Lattice gas on the trillium lattice, with a hard core, V₂, V₃, V₄ and V₅

The infinite trillium lattice has sites (2,1,−1), (0,0,0), (−1,2,1), (1,−1,2), repeated with periods (4,0,0), (0,4,0) and (0,0,4), with metric R² = x² + y² + z². Each site has an occupation n = 0 or 1, and H = Σ V nᵢnⱼ, counting each pair once, with couplings labelled by symmetry class. No two particles may form a pair of class 1.

class | R² | example | pairs per site
1 | 6 | (2,1,−1) to (0,0,0) | 3
2 | 14 | (0,0,0) to (3,2,1) | 6
3 | 16 | (0,0,0) to (4,0,0) | 3
4 | 22 | (0,0,0) to (−3,3,2) | 3
5 | 30 | (0,0,0) to (−5,2,1) | 6

Bound the least energy per site E₀ at each density θ from 0 to close packing, for (V₂, V₃, V₄, V₅) = (20, −14, 8, 3), (4, 1, 2, 1), (20, −5, −12, −6) and (5, −2, 4, −4).

With spatial averages θ = ⟨n⟩ and P = ⟨nᵢnⱼ⟩, the energy per site is E = 6V₂P₂ + 3V₃P₃ + 3V₄P₄ + 6V₅P₅. An inequality that holds in every state of a small cluster can be averaged over all the cluster's symmetry images. That makes it a linear constraint on these moments in any configuration, periodic or not. Below, a, b, c, … are the values on a cluster's sites, in order, and brackets give the classes of their pairs. Coexisting domains of two structures attain the chord between their points (θ, E). Kanamori's method proves a chord to be E₀ by writing E minus the chord as a sum of nonnegative terms.

For (20, −14, 8, 3), E = 120P₂ − 42P₃ + 24P₄ + 18P₅. A search of periodic cells suggests these structures, with moments (θ, P₂, P₃, P₄, P₅):
I: the empty lattice; (0, 0, 0, 0, 0); E = 0
II: particles only where x ≡ 3 mod 4 (4-site cell, space group R32); (1/4, 0, 1/4, 0, 0); E = −21/2
III: particles only where z ≡ 0 mod 3 (12-site cell, space group P4₁2₁2); (1/3, 1/9, 2/9, 2/9, 0); E = 28/3

On the triangle a (1,3,−2), b (0,0,0), c (4,0,0) [ab in class 2; bc in 3; ac in 4], the integer N = a+b−c has ⟨N⟩ = θ and ⟨N²⟩ = 3θ + 2P₂ − 2P₃ − 2P₄, so N(N−1) ≥ 0 gives L₁ = θ + P₂ − P₃ − P₄ ≥ 0.
Chord I–II is exact, as E + 42θ = 42L₁ + 78P₂ + 66P₄ + 18P₅ ≥ 0.
On the tetrahedron a (−2,1,−1), b (0,0,0), c (−1,2,1), d (1,−1,2) [ab, ac, bc, bd excluded; cd in 2; ad in 4], N = a+b+c+d has ⟨N⟩ = 4θ and ⟨N²⟩ = 4θ + 2P₂ + 2P₄, so (N−1)(N−2) ≥ 0 gives L₂ = 1 − 4θ + P₂ + P₄ ≥ 0.
On the tetrahedron a (0,0,0), b (3,2,1), c (1,3,2), d (2,1,3) [bc, bd, cd excluded; ab, ac, ad in 2], N = a+b+c+d has ⟨N⟩ = 4θ and ⟨N²⟩ = 4θ + 6P₂, so (N−1)(N−2) ≥ 0 gives L₃ = 1 − 4θ + 3P₂ ≥ 0.
Chord II–III is exact, as E − (238θ − 70) = 42L₁ + 66L₂ + 4L₃ + 18P₅ ≥ 0.
On (−2,1,−1), (0,0,0), (−1,2,1) [all pairs excluded], only one particle fits, so L₄ = 1 − 3θ ≥ 0.
Also 1/3 − θ = (1/3)L₄, so III is close-packed.

So at chemical potential μ the ground state has θ = 1/4 for −42 < μ < 238. A linear program at fixed θ also bounds E₀, starting from the range that the one-site moment leaves each term alone (Fréchet's inequalities). The table gives its bound at the θ of II and III as larger clusters are admitted, and the worst gap there, relative to |E| = 21/2 of II.

θ | 1/4 | 1/3 | gap
each term alone (Fréchet) | −21/2 | −14 | 222%
plus L on ≤ 3 sites | −21/2 | −14 | 222%
plus L on ≤ 4 sites | −21/2 | 28/3 | 0

For (4, 1, 2, 1), E = 24P₂ + 3P₃ + 6P₄ + 6P₅. The candidates are:
I: θ = 0, E = 0
IV: particles only where x − y + z ≡ 2 mod 8 (8-site cell, space group R32); (1/8, 0, 0, 0, 0); E = 0
II: θ = 1/4, E = 3/4
III: θ = 1/3, E = 14/3

Chord I–IV is exact, as E = 24P₂ + 3P₃ + 6P₄ + 6P₅ ≥ 0.
On a (2,1,−1), b (0,0,0), c (4,0,0), d (−1,2,1), e (3,2,1), f (1,−1,2), g (1,3,2), k (2,1,3), add these lines, whose means follow the arrows:
  −(a + b + c + d + e + f + g + k) → −8θ
  ad + af + ag + be + bg + bk + cf + ck + df + dk + ef → 11P₂
  ak + bc + de + fg → 4P₃
  cg → P₄
  cd → P₅
Over 35 allowed states the least sum is −1, so L₅ = 1 − 8θ + 11P₂ + 4P₃ + P₄ + P₅ ≥ 0.
Chord IV–II is exact, as E − (6θ − 3/4) = (3/4)L₅ + (63/4)P₂ + (21/4)P₄ + (21/4)P₅ ≥ 0.
On a (1,−1,−2), b (2,1,−1), c (0,0,0), d (4,0,0), e (3,2,1) [ab, ac, bc, bd, be, de excluded; ad, ce in 2; cd in 3; ae in 4], N = a+b+c+d+e has ⟨N⟩ = 5θ and ⟨N²⟩ = 5θ + 4P₂ + 2P₃ + 2P₄, so (N−1)(N−2) ≥ 0 gives L₆ = 1 − 5θ + 2P₂ + P₃ + P₄ ≥ 0.
Chord II–III is exact, as E − (47θ − 11) = 5L₁ + 3L₂ + 8L₆ + 6P₅ ≥ 0.
So θ = 1/8 for 0 < μ < 6 and θ = 1/4 for 6 < μ < 47. At θ = 1/3 the linear program's bound, with Fréchet's inequalities always kept, drops from 14/3 to 13/3 without L₂ and 25/6 without L₆. No other single L matters there.

For (20, −5, −12, −6), E = 120P₂ − 15P₃ − 36P₄ − 36P₅. The candidates are:
I: θ = 0, E = 0
V: particles only where y − z ≡ 0 mod 6 (12-site cell, space group C222₁); (1/6, 0, 1/18, 1/18, 1/18); E = −29/6
II: θ = 1/4, E = −15/4
III: θ = 1/3, E = 2

On the tetrahedron a (0,0,0), b (4,0,0), c (−1,2,1), d (1,3,2) [ac, cd excluded; ad in 2; ab in 3; bd in 4; bc in 5], N = a−b+c+d has ⟨N⟩ = 2θ and ⟨N²⟩ = 4θ + 2P₂ − 2P₃ − 2P₄ − 2P₅, so N(N−1) ≥ 0 gives L₇ = θ + P₂ − P₃ − P₄ − P₅ ≥ 0.
On a (1,3,−2), b (0,0,0), c (4,0,0), d (−1,2,1), e (1,3,2) [bd, de excluded; ab, ad, be in 2; ae, bc in 3; ac, ce in 4; cd in 5], N = a+b−c+d+e has ⟨N⟩ = 3θ and ⟨N²⟩ = 5θ + 6P₂ − 4P₄ − 2P₅, so N(N−1) ≥ 0 gives L₈ = θ + 3P₂ − 2P₄ − P₅ ≥ 0.
On a (2,1,−1), b (0,0,0), c (0,4,0), d (4,4,0), e (3,−2,1), f (−1,2,1), g (1,−1,2), k (5,−1,2), l (5,3,2), m (2,1,3), add:
  c + d + k + l → 4θ
  2(ag + bm) + ad + ae + be + fg + fm + lm → 10P₂
  −(bc + gk) → −2P₃
  −(ak + al + cm + dm) → −4P₄
  −(bk + cg + cl + df + dk + el) → −6P₅
Over 180 allowed states the least sum is 0, so L₉ = 2θ + 5P₂ − P₃ − 2P₄ − 3P₅ ≥ 0.
Chord I–V is exact, as E + 29θ = 8L₇ + 7L₈ + 7L₉ + 56P₂ ≥ 0.
Chord V–II is exact, as E − (13θ − 7) = 7L₅ + 43L₇ ≥ 0.
On a (2,1,−1), b (0,0,0), c (4,0,0), d (3,2,1), e (1,−1,2) [ab, ac, ad, be, cd excluded; ae, bd, ce, de in 2; bc in 3], N = a+b+c+d+e has ⟨N⟩ = 5θ and ⟨N²⟩ = 5θ + 8P₂ + 2P₃, so (N−1)(N−2) ≥ 0 gives L₁₀ = 1 − 5θ + 4P₂ + P₃ ≥ 0.
Chord II–III is exact, as E − (69θ − 21) = 36L₇ + 21L₁₀ ≥ 0.
So θ = 1/6 for −29 < μ < 13 and θ = 1/4 for 13 < μ < 69. At θ = 1/6 the linear program's bound drops from −29/6 to −51/10 without L₇. No other single L matters there.

For (5, −2, 4, −4), E = 30P₂ − 6P₃ + 12P₄ − 24P₅. The candidates are:
I: θ = 0, E = 0
VI: particles only where z ≡ 0 mod 5 (20-site cell, space group P4₃2₁2); (1/5, 0, 2/15, 0, 1/15); E = −12/5
II: θ = 1/4, E = −3/2
III: θ = 1/3, E = 14/3

On a (1,−1,−2), b (2,1,−1), c (0,0,0), d (4,0,0), e (0,4,0), f (4,4,0), g (3,−2,1), k (−1,2,1), l (1,−1,2), m (5,−1,2), o (1,3,2), p (5,3,2), r (2,1,3), s (0,0,4), add:
  a + e + f + m + p + s → 6θ
  ag + bg + cg + kl + kr + ks − (be + mr) → 4P₂
  −(ce + ef + lm + mp) → −4P₃
  bm + er − (ak + gs) → 0, in class 4
  −(ar + bs + ep + fk + fm + gp) − 2(ae + ms) → −10P₅
  am + es − (ao + ds) → 0, in a further class 6, with R² = 32
Over 555 allowed states the least sum is 0, so L₁₁ = 3θ + 2P₂ − 2P₃ − 5P₅ ≥ 0.
On a (2,1,−1), b (2,5,−1), c (0,0,0), d (4,0,0), e (0,4,0), f (4,4,0), g (−1,2,1), k (1,−1,2), l (5,−1,2), m (5,3,2), o (2,5,3), p (0,0,4), r (4,0,4), s (0,4,4), t (4,4,4), u (−1,2,5), v (3,2,5), add:
  4(b + l + u) + 2(d + e + f + p + r + s) + c + t → 26θ
  2(ae + ag + ak + dk + fo + gk + gp + mo + mr + mv + ov + sv) → 24P₂
  2(cd + ce + cp + df + es + ft + pr + rt + st) − 2(ab + bo + gu + kl + lm + uv) → 6P₃
  2(al + bg + bm + ku + lv + ou) → 12P₄
  −2(ap + ar + bc + bt + cl + cu + dg + dv + ek + em + fg + fv + ks + lt + ms + op + or + tu) − 4(bd + bs + eu + fl + lp + ru) → −60P₅
  2(ao + gv + km) − (cf + cr + cs + dt + et + pt) → 0, in a further class 6′, with R² = 32
Over 3,346 allowed states the least sum is 0, so L₁₂ = 13θ + 12P₂ + 3P₃ + 6P₄ − 30P₅ ≥ 0.
On a cluster of 20 sites, optimized weights (not listed), checked on all 5,176 allowed states, give L₁₃ = 8 − 17θ + 171P₂ + 33P₃ + 60P₄ − 102P₅ ≥ 0.
Chord I–VI is not proved: E − (−12θ − 12/67) = (1194/335)L₁₁ + (87/670)L₁₂ + (3/134)L₁₃ + (2343/134)P₂ + (3309/335)P₄ ≥ 0 falls 12/67 short, at moments (10/67, 0, 10/201, 0, 14/201) for which no structure was found.
On the tetrahedron a (0,0,0), b (4,0,0), c (−1,−2,1), d (1,−1,2) [ac, ad, cd excluded; bd in 2; ab in 3; bc in 5], N = a−b+c+d has ⟨N⟩ = 2θ and ⟨N²⟩ = 4θ − 2P₂ − 2P₃ − 2P₅, so N(N−1) ≥ 0 gives L₁₄ = θ − P₂ − P₃ − P₅ ≥ 0.
On a (2,1,−1), b (0,0,0), c (4,0,0), d (3,−2,1), e (3,2,1), f (1,−1,2), g (2,1,3), add:
  −(a + b + c + d + e + f + g) → −7θ
  ad + af + bd + be + bg + cf + cg + dg + ef → 9P₂
  ag + bc + de → 3P₃
Over 24 allowed states the least sum is −1, so L₁₅ = 1 − 7θ + 9P₂ + 3P₃ ≥ 0.
Chord VI–II is exact, as E − (18θ − 6) = 24L₁₄ + 6L₁₅ + 12P₄ ≥ 0.
Chord II–III is exact, as E − (74θ − 20) = 2L₁ + 20L₆ + 6L₇ + 18L₁₄ ≥ 0.
So θ = 1/4 for 18 < μ < 74. This leaves out the structures next to an unproved chord. At θ = 1/3 the linear program's bound drops from 14/3 to 3 without L₆ and 14/11 without L₁₄. No other single L matters there.

The searches whose results were kept took 1 s, with candidate clusters and inequalities already listed.